Weighted cluster bounds for the Hubbard model on a chain with pentagons and four sites per cell at n = 7/8

Spin-½ electrons move on an infinite one-dimensional lattice with sites A, B, C and D in each cell. Each cell's bonds, with the far end's cell offset in brackets, are of four types:
  α: A–B, C–B(1)
  β: A–D, C–D
  γ: A–C(1)
  δ: B–B(1)
Coordination numbers are 3 for A and C, 4 for B, and 2 for D.

  H = −Σ_bonds t T_ij + Σ_sites U d_i,

with T_ij = Σ_σ (c†_iσ c_jσ + h.c.), n_i = n_i↑ + n_i↓ and d_i = n_i↑ n_i↓. Here t = 1 and U = 2. There are n = 7/8 electrons per site, or 7/2 per cell, and e is the ground-state energy per site. How well do clusters of 2 to 7 sites, and stars, bound e from below?

Bounds are rounded outwards (lower ones down, upper ones up), and levels are rounded down unless marked “about”. Unless stated otherwise, gaps and percentages come from the printed numbers.

Single bonds. Sharing each site's terms equally among its bonds writes H − μ Σ n_i, with μ = −1.5, as a sum of two-site operators h.
  α, 2 per cell (1 = A, 2 = B): h = −T_12 + (2/3) d_1 + 0.5 d_2 + 0.5 n_1 + 0.375 n_2. With N = 0 to 4 electrons the lowest levels are 0, 0.4375 − 0.0625√257 ≥ −0.5645, −0.8626, 91/48 − (1/48)√2353 ≥ 0.8852 and 35/12.
  β, 2 per cell (1 = A, 2 = D): h = −T_12 + (2/3) d_1 + d_2 + 0.5 n_1 + 0.75 n_2. The levels are 0, 0.625 − 0.125√65 ≥ −0.3828, −0.4044, 5/3 and 25/6.
  γ, 1 per cell (1 = A, 2 = C): h = −T_12 + (2/3)(d_1 + d_2) + 0.5(n_1 + n_2). The levels are 0, −0.5, 4/3 − (1/3)√37 ≥ −0.6943, 7/6 and 10/3.
  δ, 1 per cell (1 = B, 2 = B): h = −T_12 + 0.5(d_1 + d_2) + 0.375(n_1 + n_2). The levels are 0, −0.625, 1 − 0.25√65 ≥ −1.0156, 0.625 and 2.5.
A cell has ⟨Σ n_i⟩ = 3.5, so e ≥ [2 × (−0.8626) + 2 × (−0.4044) − 0.6943 − 1.0156 − 1.5 × 3.5]/4 ≥ −2.3735.

Stars. Give each site its own terms, with μ = 0.5, and half of each of its bonds. Its neighbours then enter through a single orbital 2, with hopping ½√(Σt²).
  A and C: Σt² = 3 × 1², so h = −√0.75 T_12 + 2 d_1 − 0.5 n_1, with lowest levels 0, −0.25 − 0.25√13 ≥ −1.1514, −1.8421, 0.25 − 0.25√21 ≥ −0.8957 and 1 for N = 0 to 4.
  B: Σt² = 4 × 1², so h = −T_12 + 2 d_1 − 0.5 n_1, with lowest levels 0, −0.25 − 0.25√17 ≥ −1.2808, −2.0986, −1 and 1 for N = 0 to 4.
  D: Σt² = 2 × 1², so h = −√0.5 T_12 + 2 d_1 − 0.5 n_1, with lowest levels 0, −1, −1.5420, 0.25 − 0.25√17 ≥ −0.7808 and 1 for N = 0 to 4.
So e ≥ [2 × (−1.8421) − 2.0986 − 1.5420 + 0.5 × 3.5]/4 = −1.3937.

Upper bounds come from trial states. Uncorrelated sites, filled at random so as to minimize just the on-site terms, have energy 0. A Hartree–Fock state (local spins up to 0.14, a net spin of 0.06 per site) gives e ≤ −1.0642. Matrix-product states of bond dimension 16, 40 and 100 give e ≤ −1.0657, −1.1038 and −1.1120. A gap is the distance from a lower bound to −1.1120, relative to the energy 1.1120 gained over the uncorrelated sites.

Anderson's clusters. Averaging a ground state over the lattice's symmetries keeps its energy and gives equivalent terms equal means. The equivalent sites are A ~ C. So if a cluster operator h has the same total coefficient, for each type of term, as one cell of H − μ Σ n_i, then 4e − 3.5μ = ⟨h⟩, which is at least the lowest level λ of h over all sectors of particle number and Sᶻ. Each bound has its own best μ, and a cluster's means refer to a mixture of the lowest states of h with the right density. Several clusters (I, II, …) may share h, and then their λ add. In equal sharing, each of them counts once for every symmetric copy that it has per cell. The table gives the lower bound on e when each total is shared equally, and when the shares are optimized. Sites are named by position, so B1 is site B of cell 1.
row | sites | shape | bonds | largest sector | equal weights | optimized | gap | seconds
(a) | A0 B0 D0; A0 D0 C1; A0 B0 B1 | path; path; path | 1α 1β; 1β 1γ; 1α 1δ | 9 | −1.8033 | −1.7823 | 60% | 0.2
(b) | A0 D0 C1; A0 B0 B1 | path; path | 1β 1γ; 1α 1δ | 9 | −1.9188 | −1.8550 | 67% | 0.1
(c) | A0 B0 D0 B1; A0 C0 D0 C1 | path; path | 1α 1β 1δ; 2β 1γ | 36 | −1.7967 | −1.7166 | 54% | 0.2
(d) | A0 B0 D0 C1; B0 C0 A1 B1 | star; star | 1α 1β 1γ; 2α 1δ | 36 | −1.6030 | −1.5001 | 35% | 0.2
(e) | A0 B0 D0 B1 C1 | tree | 1α 1β 1γ 1δ | 100 | −1.5809 | −1.5350 | 38% | 0.2
(f) | A0 B0 C0 D0 B1 C1 | 5-ring, one dangling site | 2α 2β 1γ 1δ | 400 | −1.4290 | −1.3848 | 25% | 0.5
(g) | A0 B0 C0 D0 B1 C1 B2 | two 5-rings | 3α 2β 1γ 2δ | 1225 | −1.3233 | −1.2687 | 14% | 2
(h) | A0 A1 B1 C1 D1 B2 C2 | 5-ring, two dangling sites | 2α 2β 2γ 1δ | 1225 | −1.3965 | −1.3590 | 22% | 0.9

Number the sites as listed, from 1. Row (a) has bonds α 12, β 13 in I, β 12, γ 13 in II and α 12, δ 23 in III. Its optimized weights, at μ = 0.46, round to
  h on I = −0.94 T_12 − 0.97 T_13 + 1.68 d_1 + 0.23 d_2 + 0.96 d_3 − 0.37 n_1 − 0.07 n_2 − 0.23 n_3.
  h on II = −1.03 T_12 − T_13 + 1.75 d_1 + 0.37 d_3 + 1.04 d_2 − 0.36 n_1 − 0.12 n_3 − 0.23 n_2.
  h on III = −1.06 T_12 − T_23 + 0.2 d_1 + 1.77 d_2 − 0.07 n_1 − 0.4 n_2 + 0.01 n_3.
With 0, 1, 2, … electrons the lowest levels are about 0.00, −1.62, −2.810, −2.812, −2.52, −0.78, 1.53 on I; 0.00, −1.71, −2.972, −2.971, −2.62, −0.74, 1.74 on II; 0.00, −1.69, −2.956, −2.956, −2.912, −1.27, 1.05 on III. The proved minima give e ≥ [−2.8125 − 2.9722 − 2.9564 + 0.46 × 3.5]/4 ≥ −1.7828. A separate certificate, not shown, has less rounded coefficients, and its own minima over all particle numbers give −1.7823.

Row (d) has bonds α 12, β 13, γ 14 in I and α 24 34, δ 14 in II. Its optimized weights, at μ = 0.61, round to
  h on I = −1.01 T_12 − 2 T_13 − T_14 + 3.97 d_1 + 0.03 d_4 + 0.02 d_2 + 2 d_3 − 1.2 n_1 − 0.02 n_4 − 0.02 n_2 − 0.61 n_3.
  h on II = −0.99(T_24 + T_34)/2 − T_14 + 0.4 d_1 + 1.58 d_4 − 0.14 n_1 − 0.45 n_4.
The levels are about 0.00, −3.30, −5.511, −5.529, −5.536, −5.531, −5.30, −2.18, 2.32 on I; 0.00, −1.51, −2.603, −2.603, −2.603, −2.603, −2.560, −1.17, 0.80 on II. The proved minima give e ≥ [−5.5356 − 2.6034 + 0.61 × 3.5]/4 = −1.5010. A separate certificate with less rounded coefficients gives −1.5001.

Row (f) has bonds α 12 35, β 14 34, γ 16, δ 25. Its optimized weights, at μ = 0.22, round to
  h = −1.35 T_12 − 0.65 T_35 − 1.35 T_14 − 0.65 T_34 − T_16 − T_25 + 2.84 d_1 + 0.63 d_3 + 0.53 d_6 + 1.06 d_2 + 0.94 d_5 + 2 d_4 − 0.34 n_1 + 0.05 n_3 − 0.15 n_6 − 0.15 n_2 − 0.07 n_5 − 0.22 n_4.
The levels are about 0.00, −2.57, −4.67, −5.42, −5.98, −6.308, −6.311, −5.83, −5.18, −3.34, −1.24, 2.07, 6.24. The proved minimum gives e ≥ [−6.3110 + 0.22 × 3.5]/4 ≥ −1.3853. A separate certificate with less rounded coefficients gives −1.3848.

Row (g) has bonds α 12 35 67, β 14 34, γ 16, δ 25 57. In its certificate, at μ = −0.11, h is the sum over rows of the coefficient times the average of the operators.
operators | equal share | mean at equal shares (uncertified) | optimized coefficient, rounded
T_ij on α bonds, total −2:
  T_12 | 1/3 | 0.61 | −1
  T_35 | 1/3 | 1.14 | −0.51
  T_67 | 1/3 | 0.98 | −0.49
T_ij on β bonds, total −2:
  T_14 | 1/2 | 1.13 | −1.23
  T_34 | 1/2 | 1.21 | −0.77
T_ij on δ bonds, total −1:
  T_25 | 1/2 | 0.81 | −0.55
  T_57 | 1/2 | 1.19 | −0.45
d_i on A and C, total 4:
  d_1 | 1/3 | 0.20 | 2.6
  d_3 | 1/3 | 0.15 | 0.62
  d_6 | 1/3 | 0.14 | 0.78
d_i on B, total 2:
  d_2 | 1/3 | 0.02 | 0.46
  d_5 | 1/3 | 0.28 | 1.16
  d_7 | 1/3 | 0.18 | 0.38
n_i on A and C, total 0.22:
  n_1 | 1/3 | 0.99 | −0.21
  n_3 | 1/3 | 0.90 | 0.26
  n_6 | 1/3 | 0.87 | 0.17
n_i on B, total 0.11:
  n_2 | 1/3 | 0.37 | −0.12
  n_5 | 1/3 | 1.12 | 0.04
  n_7 | 1/3 | 0.96 | 0.19
The terms that leave no choice add −T_16 + 2 d_4 + 0.11 n_4.
The levels are about 0.00, −2.08, −3.72, −4.16, −4.50, −4.652, −4.692, −4.687, −4.55, −3.34, −1.94, −0.21, 1.74, 4.94, 8.88. The proved minimum gives e ≥ [−4.6924 − 0.11 × 3.5]/4 ≥ −1.2694. A separate certificate with less rounded coefficients gives −1.2687. Equal weights let ⟨n_5⟩ exceed ⟨n_2⟩ by 0.75, and the optimum brings both to about 0.91.

Reweighting (g) gains 0.0546, or 26% of its gap at equal weights. By the unrounded bounds of separate runs, reweighting only d_i gives 51% of that gain, only T_ij gives 47% and only n_i gives 41%. Reweighting all but d_i gives 84%, all but T_ij gives 53% and all but n_i gives 91%.

The gap 0.1567 of (g) splits among the terms of H by the difference of their uncertified means:
term | coefficient per site | mean in the bound | in the best trial state | part of the gap
T_ij on α bonds | −0.5 | 0.9455 | 0.8532 | 0.0462
T_ij on β bonds | −0.5 | 1.0872 | 1.1087 | −0.0108
T_ij on γ bonds | −0.25 | 1.1630 | 0.9179 | 0.0613
T_ij on δ bonds | −0.25 | 0.9380 | 0.6914 | 0.0617
d_i on A and C | 1 | 0.1501 | 0.1437 | −0.0064
d_i on B | 0.5 | 0.1504 | 0.1392 | −0.0056
d_i on D | 0.5 | 0.0953 | 0.1158 | 0.0103

Result: −1.2687 ≤ e ≤ −1.1120, a gap of 14%. The lower bound comes from the separate certificate for row (g). The best mean-field energy found, −1.0642, is too high by 0.0478 to 0.2045.